Three electrons on a ring with a well

Three electrons (ħ = m = 1) move in the continuum on a ring of circumference 4, with −2 ≤ x ≤ 2, in the potential v(x) = −2χ[−0.25, 0.25], where χ is 1 on its interval and 0 elsewhere. They have the softened Coulomb repulsion w(r) = 1/√(r² + 0.25) along the chord r = (4/π)|sin(πΔx/4)|. E is the lowest doublet without flux. What does a flux Φ of half a quantum do?

Bounds, including those on w and one-electron levels, are rounded outwards (lower ones down, upper ones up). Tabulated gaps come from the printed numbers.

The lowest one-electron levels are:
Φ | orbital | free wavenumber | energy to first order in v | certified at least
0 | 1 | 0 | 0 − 0.250 | −0.421
0 | 2, 3 | ±(1/2)π | 1.234 − 0.250 ± 0.225 | 0.822, 1.206
0 | 4, 5 | ±π | 4.935 − 0.250 ± 0.159 | 4.570, 4.837
½ | 1, 2 | ±(1/4)π | 0.308 − 0.250 ± 0.244 | −0.321, 0.301
½ | 3, 4 | ±(3/4)π | 2.776 − 0.250 ± 0.196 | 2.383, 2.717
Dropping w gives E ≥ −2 × 0.421 + 0.822 = −0.020, and w ≥ w(4/π) ≥ 0.731 for each of three pairs raises that to 2.173.

A preliminary trial state gives E ≤ 3.12. Bazley's inequality w ≥ P[P(w + c)⁻¹P]⁻¹P − c holds for any projection P and shift c > 0. If P keeps the orbital products with energy under the cutoff 3.12 + 3c, all others stay at or above 3.12, and a finite matrix gives the bound. Projected singly, the pairs in the orbitals (1,1,2), even or odd under exchange, would trade means for harmonic means:
pair | number | ⟨w⟩ | 1/⟨1/(w + 0.02)⟩ − 0.02
(1,1) even | 1 | 1.266 | 1.127
(1,2) odd | 1.5 | 1.060 − 0.208 ≈ 0.852 | 0.827
(1,2) even | 0.5 | 1.060 + 0.208 ≈ 1.268 | 1.117
First order is about −0.020 + 1.266 + 1.5 × 0.852 + 0.5 × 1.268 ≈ 3.158. The cutoff 3.18 keeps seven doublets and gives 3.004. The best trial state's main configurations in the first eight orbitals have these uncertified weights.
orbitals | energy | in that matrix's lowest state | in the best trial state
(1,1,2) | −2 × 0.421 + 0.822 = −0.020 | 0.9966 | 0.9876
(2,3,3) | 0.822 + 2 × 1.206 = 3.234 | left out | 0.0040
(1,2,2) | −0.421 + 2 × 0.822 = 1.223 | 0.0022 | 0.0029
(1,1,4) | −2 × 0.421 + 4.570 = 3.728 | left out | 0.0014
(1,3,3) | −0.421 + 2 × 1.206 = 1.991 | 0.0012 | 0.0013
(1,2,4) | −0.421 + 0.822 + 4.570 = 4.971 | left out | 0.0012
(1,3,5) | −0.421 + 1.206 + 4.837 = 5.622 | left out | 0.0011
all others | – | under 0.0005 | 0.0005

Rayleigh–Ritz gives upper bounds, and gaps are relative to w's effect, 3.14.
c | cutoff | states | lower | upper | gap | time
0.02 | 3.18 | 7 | 3.00 | 3.16 | 5.1% | 30 ms
1 | 6.12 | 18 | 3.100 | 3.121 | 0.67% | 40 ms
3 | 12.12 | 48 | 3.1128 | 3.1168 | 0.13% | 40 ms
7 | 24.12 | 128 | 3.11540 | 3.11588 | 0.015% | 60 ms
15 | 48.12 | 338 | 3.11561 | 3.11581 | 0.0064% | 0.11 s
30 | 93.12 | 927 | 3.11563 | 3.11580 | 0.0054% | 0.63 s
At the fixed cutoff 48.12, c = 0.75 gives 3.11544, c = 7.5 gives 3.11559, c = 15 gives 3.11561 and c = 16.5 gives only the omitted states' 48.12 − 3 × 16.5 = −1.38. Altogether 3.11563 ≤ E ≤ 3.11580. Even without w, the enclosures of the orbital energies would leave a gap of 0.00017.

The same method encloses the other states.
state | bound without w | main orbitals and weight | lower | upper | minus E
lowest quartet at Φ = 0 | 1.607 | (1,2,3), over 99% | 4.37337 | 4.37349 | [1.25757, 1.25786]
lowest doublet at Φ = ½ | −0.341 | (1,1,2), 98% | 2.82678 | 2.82695 | [−0.28902, −0.28868]
lowest quartet at Φ = ½ | 2.363 | (1,2,3), over 99% | 5.11590 | 5.11602 | [2.00010, 2.00039]
The flux lowers the ground state by between 0.28868 and 0.28902. The ground state is a doublet at both fluxes.

Other repulsions give:
w | ground state at Φ = 0 | at Φ = ½ | shift
0.1/√(r² + 0.25) | doublet [0.29876, 0.29894] | doublet [−0.01777, −0.01759] | [−0.31671, −0.31635]
0.25/√(r² + 0.25) | doublet [0.77298, 0.77316] | doublet [0.46254, 0.46272] | [−0.31062, −0.31026]
0.5/√(r² + 0.25) | doublet [1.55903, 1.55920] | doublet [1.25728, 1.25746] | [−0.30192, −0.30157]
1.5/√(r² + 0.25) | doublet [4.65271, 4.65288] | doublet [4.37229, 4.37246] | [−0.28059, −0.28025]